Sum-rule bounds on the polarizability of BeSe

BeSe has a bond of 1.87 Å, with z pointing from Be to Se. Ĥ is the Coulomb Hamiltonian of 8 electrons (30 more are frozen) in 8 orbitals: 8σ² 9σ² 4π⁴ of Hartree–Fock (RHF) in aug-cc-pVDZ, and the 4 virtual combinations spanning their coupled response to an electric field along z. Its rounded integrals define a finite-basis problem, not the continuum one. Energies are in Eh, with totals counted from E(RHF) = −2414.418 Eh. The Fock levels are 8σ −0.829 (76% on Se), 9σ −0.406 (79% on Se), 4π −0.321 (79% on Se), v₁ −0.047 (91% on Be), v₂ 0.099 and v₃ 0.353. Percentages are uncertified weights of orbitals on atoms and, below, of vectors in excitations i → a of the RHF determinant (only the largest are listed).

ψ is the lowest of 492 ¹A₁ states (in C₂v). An excited state n, at ω above it, has strength s = |⟨n|Z|ψ⟩|², where Z sums the electrons' coordinates. Bound α_zz = 2Σs/ω in atomic units, from the sums m_k = Σsωᵏ, which are expectation values in ψ, and a sharp floor under ω. Bounds are rounded outwards. Widths are taken from the printed bounds; other table entries, intermediate steps and diagnostics use unrounded values.

Z takes ψ into 491 excited ¹A₁ states, as 51% 4π → v₂, 34% 9σ → v₁ and 7.7% 9σ → v₃. The lowest (85% 9σ → v₁) has ω ≥ Δ = 0.135. Both ψ and Δ come from an untimed diagonalization, and are then verified. The sums are m₀ = 10.4443, m₁ = 3.12118, m₂ = 1.12294 and m₃ = 0.497914. Putting every ω at Δ gives Unsöld's α_zz ≤ 2m₀/Δ = 20.889/0.135 ≈ 155. The mean is a₁ = m₁/m₀ = 0.29884, so by convexity α_zz ≥ 20.889/0.29884 > 69.8. With the variance b₁² = m₂/m₀ − a₁² ≈ 0.018211, the worst case is a 2×2 matrix with elements a₁, b₁ and a* that has one level at Δ. That needs a* = 0.135 + 0.018211/(0.29884 − 0.135) ≈ 0.2462, so α_zz ≤ 20.889/(0.29884 − 0.018211/0.2462) ≈ 92.9. From m₃ the true element is a₂ ≈ 0.5546, and 20.889/(0.29884 − 0.018211/0.5546) ≈ 78.5 is a lower bound again. In general the sums through m_2k fix k Lanczos steps, and α_zz = 2m₀/(a₁ − b₁²/(a₂ − b₂²/…)). As the derivatives of 1/ω alternate in sign, this is too low when cut off after a_k (Gauss), and too high when closed by the a* that puts a pole at Δ (Radau):
k | a_k | b_k | a* | α_zz ≥ | ≤ | width/middle
1 | 0.2988 | 0.1349 | 0.2462 | 69.8 | 92.9 | 28%
2 | 0.5546 | 0.3413 | 0.5126 | 78.5 | 85.9 | 9.0%
3 | 1.066 | 0.6141 | 0.8159 | 80.9 | 84.1 | 3.9%
4 | 1.323 | 0.6659 | 1.009 | 82.2 | 83.6 | 1.7%
5 | 1.346 | 0.6774 | 1.499 | 83.04 | 83.50 | 0.55%
6 | 1.899 | 0.7390 | 1.501 | 83.35 | 83.48 | 0.16%
7 | 2.153 | 0.9290 | 1.458 | 83.432 | 83.470 | 0.046%
8 | 2.544 | 1.116 | 1.282 | 83.449 | 83.466 | 0.020%

The 8 steps take 2 ms. At k = 2, Gauss puts the rounded strengths 8.81 at 0.241 and 1.63 at 0.613, and Radau 2.84 at 0.135, 7.31 at 0.339 and 0.29 at 0.892. The uncertified spectrum's main lines are 1.97 at 0.136 (85% 9σ → v₁), 6.54 at 0.279 (86% 4π → v₂) and 0.589 at 0.530 (55% 9σ → v₃). Radau's pole at Δ gives 49% of its bound, and the real level 35% of α_zz. The upper side has 33% of the unrounded slack. The oscillator strengths sum to 2m₁ = 6.24, against 8 active electrons.

For comparison, coupled Hartree–Fock with all electrons and all of aug-cc-pVDZ gives α_zz = 67.3 (uncertified). At a frequency ν < 0.135, 2/ω becomes 1/(ω − ν) + 1/(ω + ν). At k = 8, the ν² coefficient of α_zz lies in [2199, 2210], and α_zz(ν) in:
ν | k = 1 | k = 2 | k = 8
0.041 | [71.2, 99.6] | [80.7, 90.9] | [87.431, 87.471]
0.081 | [75.4, 129.4] | [87.9, 112.2] | [103.83, 104.11]
0.12 | [83.3, 331.2] | [102, 251] | [193.2, 201.9]

Changing Be–Se from 1.87 Å, with new orbitals:
Be–Se | Δ | m₀ | a₁ | b₁ | α_zz at k = 1 | at k = 8
1.60 Å | 0.152 | 8.900 | 0.3254 | 0.123 | [54.7, 68.0] | [62.3533, 62.3598]
2.20 Å | 0.132 | 12.15 | 0.2787 | 0.157 | [87.1, 123.8] | [117.027, 117.057]
2.50 Å | 0.159 | 11.14 | 0.2642 | 0.151 | [84.3, 109.5] | [107.179, 107.190]

So α_zz is higher at 2.20 Å than at any other value shown.